N–H stretches of alanine with 3 quanta

In alanine (SMILES C[C@H](N)C(=O)O), with the dihedrals C(also bonded to O and O)–C–N–(lone pair) near 180°, O(terminal)–C–C–N near 165° and O–C–O–H near 0°, take 2 N–H bonds that share their N atom, namely those of the NH₂ group, and no other motion. With Δrᵢ a bond's extension and Morse parameters a = (2.15, 2.16) Å⁻¹, let xᵢ = aᵢΔrᵢ ∈ ℝ, pᵢ = −i∂/∂xᵢ and yᵢ = 1 − exp(−xᵢ). Masses, angles and B3LYP/def2-SVP force constants, rounded, give in cm⁻¹

H = 82.9p₁² + 83.7p₂² − 3.05p₁p₂ + 38300y₁² + 37300y₂² − 100y₁y₂.

With eigenvalues E₀ ≤ E₁ ≤ … counted by multiplicity, enclose the cluster E₆ to E₉, in which the bonds share 3 quanta. All claims are about this model, not about experiment.

Bounds, including derived ones and the highest Ritz value, are rounded outwards (lower ones down, upper ones up), and the fraction paid for each cross term is rounded up. Percentages come from the printed numbers.

Uncoupled, the Morse levels are 3563.745(v + ½) − 82.9(v + ½)² for bond 1 and 3533.842(v + ½) − 83.7(v + ½)² for bond 2. In products of those states the cluster's diagonal energies are 13203.2 for |30⟩; 13502.8 for |21⟩; 13469.7 for |12⟩; 13103.9 for |03⟩. Moving one quantum gives elements such as ⟨30|H|21⟩ = −51.9, ⟨21|H|12⟩ = −60.0 and ⟨12|H|03⟩ = −51.8; for harmonic bonds 1 and 2 with a single quantum it would be −1.525·21.30 − 50/21.30 = −34.8, where 21.30 is the geometric mean of √(38300/82.9) and √(37300/83.7). The eigenvalues of this block are the usual local-mode estimate, and are not bounds.

To count levels, pay for each cross term out of its two squares (2|ab| ≤ a² + b²). That leaves 0.981 of the pᵢ² terms and 0.998 of the yᵢ² terms, so H is at least a sum of Morse oscillators with levels 3526.196(v + ½) − 81.3249(v + ½)² for bond 1 and 3496.608(v + ½) − 82.1097(v + ½)² for bond 2. It gives E₆ ≥ 12975, which is 121 too low. But it has just 10 states with at most 3 quanta, and the lowest of the others, |04⟩, proves E₁₀ ≥ 15814.7.

That is 2260 above the highest Ritz value in those 10 products, 13555.17, so Temple's inequality, with that Ritz vector's variance, gives E₉ ≥ 13553.17. For the other levels it would divide by spacings inside the cluster. Lehmann's method needs only the outer gap: if (H − λ)(H − 15814.7) is negative on a j-dimensional space, then E_(10−j) > λ. The table gives the distance between Lehmann's and Ritz's bounds before rounding (but with their floating-point margins), for three levels and for the widest in the cluster, which is also given relative to the cluster's spread of 458.

quanta in the basis | functions | E₀ | E₆ | E₉ | widest | widest/spread | time
≤ 3 | 10 | 0.00059 | 1.2 | 2.0 | 2.3 | 0.50% | 20 ms
≤ 5 | 21 | 7.6×10⁻⁶ | 0.21 | 0.15 | 0.40 | 0.087% | 20 ms
≤ 7 | 36 | 3.2×10⁻⁷ | 0.0063 | 0.0034 | 0.0094 | 0.0021% | 30 ms
≤ 9 | 55 | 1.5×10⁻⁷ | 0.00032 | 0.00015 | 0.00034 | 7.4×10⁻⁵% | 40 ms

The best enclosures are 3506.96451 ≤ E₀ ≤ 3506.96452 and the following. The last column is the Ritz state's weight on products with all quanta in one bond, uncertified.

level | enclosure | block's eigenvalue | which is | weight
E₆ | [13095.9311, 13095.9316] | 13096.372 | too high | 0.98
E₇ | [13193.5247, 13193.5251] | 13193.976 | too high | 0.97
E₈ | [13433.7435, 13433.7439] | 13434.412 | too high | 0.04
E₉ | [13554.3654, 13554.3657] | 13554.914 | too high | 0.02

The same calculation encloses the lower clusters. The lowest 2 levels of a cluster span [72.030, 72.031] with 1 quantum, [65.412, 65.413] with 2 and [97.593, 97.594] with 3.

Gaps and ratios use the printed bounds unless stated. Intermediate decimals and uncertified values are each rounded from full precision.